Glauber dynamics of the Ising antiferromagnet on the honeycomb bilayer

Every site of the honeycomb bilayer (each site has 3 in-plane bonds and 1 interlayer bond) has a spin + or −. A configuration's weight has a factor 3/4 per in-plane bond with equal spins and 1/2 per interlayer bond with equal spins. At rate 1 each site is redrawn given the rest. Bound the generator's least nonzero decay rate Δ, for all large periodic systems whose sides are multiples of 6 cells.

All bounds and ranges are rounded outwards (lower limits down, upper ones up). The percentage width comes from the printed bounds.

Dobrushin's bound. A one-site difference between two coupled copies heals at rate 1. It spreads to a neighbour no faster than its influence, the total variation by which it changes that neighbour's law. So Δ ≥ 1 − Σ influence. Throughout, outside neighbours are treated as independent, even if shared or adjacent, which only adds cases. A site's law, as one neighbour (the partner) changes, with one row for each value of its odds:
other neighbours | odds +:− without the partner | P(+) if the partner is +, − | influence
in-plane bond:
in-plane ++, interlayer + | 9:32 | 27/155, 3/11 | 168/1705
in-plane ++, interlayer − | 9:8 | 27/59, 3/5 | 42/295
in-plane +−, interlayer + | 1:2 | 3/11, 2/5 | 7/55
in-plane +−, interlayer − | 2:1 | 3/5, 8/11 | 7/55
in-plane −−, interlayer + | 8:9 | 2/5, 32/59 | 42/295
in-plane −−, interlayer − | 32:9 | 8/11, 128/155 | 168/1705
interlayer bond:
in-plane +++ | 27:64 | 27/155, 27/59 | 2592/9145
in-plane ++− | 3:4 | 3/11, 3/5 | 18/55
in-plane +−− | 4:3 | 2/5, 8/11 | 18/55
in-plane −−− | 64:27 | 32/59, 128/155 | 2592/9145
Here 1 − (3·42/295 + 1·18/55) gives Δ ≥ 0.245.

Pairs. Minus the generator is a sum H of projectors hₓ = 1 − (conditional average over site x), which commute unless adjacent, so H² ≥ H + Σ{h,h′} over bonds. Also {h,h′} ≥ −c(h + h′), with c the two sites' maximal correlation given the rest. The largest distinct values:
bond | their odds without each other | joint weights | c²
in-plane | 9:8, 9:8 | [[81,96], [96,64]] | 4032²/(177·160·177·160) = 1764/87025
interlayer | 3:4, 3:4 | [[9,24], [24,16]] | 432²/(33·40·33·40) = 324/3025
So the largest c on each bond equals the largest influence, and this gains nothing on Dobrushin.

The coefficient of h may depend on the other sites, which h leaves alone. An exact check shows {h,h′} + ah + a′h′ ≥ 0 with these a, listed by the site's odds without its partner, for partner +, −:
in-plane bond: 9:32 → 0.11, 0.1; 32:9 → 0.1, 0.11; 9:8 → 0.16, 0.14; 1:2 → 0.14, 0.13; 2:1 → 0.13, 0.14; 8:9 → 0.14, 0.16
interlayer bond: 27:64 → 0.39, 0.26; 64:27 → 0.26, 0.39; 3:4 → 0.34, 0.32; 4:3 → 0.32, 0.34
Over its bonds, a site's a add up, for example, to 3·0.11 + 0.39 = 0.72 amid in-plane +++, interlayer +; 3·0.16 + 0.26 = 0.74 amid in-plane +++, interlayer −; 0.1 + 2·0.14 + 0.34 = 0.72 amid in-plane ++−, interlayer +; 0.14 + 2·0.13 + 0.32 = 0.72 amid in-plane ++−, interlayer −; 2·0.13 + 0.14 + 0.32 = 0.72 amid in-plane +−−, interlayer +; 0.1 + 2·0.14 + 0.34 = 0.72 amid in-plane +−−, interlayer −; 3·0.16 + 0.26 = 0.74 amid in-plane −−−, interlayer +. The largest possible sum is 0.74, so Δ ≥ 0.26.

Clusters. A semidefinite program shares the products in H² among the bonds and the connected sets of k sites, so that each set's Σb{h,h′} + Σah is ≥ 0 for every boundary. Then Δ ≥ 1 − Σa, summed over the sets that contain a site.
k | shapes | boundary cases | Δ ≥ (each a constant) | Δ ≥ (each a depends on the neighbours) | unknowns in the latter | seconds
2 | 2 | 31 | 0.245 | 0.296 | 20 | 0.06
3 | 2 | 187 | 0.268 | 0.304 | 81 | 0.5
4 | 6 | 1097 | 0.293 | 0.311 | 207 | 14
Without the positive products of non-neighbours, k = 4 gives 0.309.

Upper bound. Δ ≤ ⟨H²⟩/⟨H⟩ for any test function. Take Σεₓuₓ, with u = 1, −1 on +, − and ε alternating in sign. With dₓ = hₓuₓ, the ratio is 1 + 2Σ_bonds Re(ε*ε′)⟨dd′⟩/Σ_sites |ε|²⟨d²⟩. Each average lies between its extremes over all boundary conditions of a surrounding patch:
patch | ⟨d²⟩ | ⟨dd′⟩ in-plane | ⟨dd′⟩ interlayer | Δ ≤
8 sites (0.02 s) | 0.808 to 0.837 | 0.092 to 0.108 | 0.251 to 0.266 | 0.371
10 sites (0.02 s) | 0.811 to 0.837 | 0.095 to 0.105 | 0.253 to 0.266 | 0.358
14 sites (0.04 s) | 0.818 to 0.834 | 0.098 to 0.103 | 0.257 to 0.265 | 0.340
20 sites (0.7 s) | 0.826 to 0.831 | 0.099 to 0.102 | 0.26 to 0.263 | 0.330
Per cell, the last is 1 + (−12·0.099 − 4·0.26)/(4·0.831). So 0.311 ≤ Δ ≤ 0.330, a width of 5.8% of the upper bound.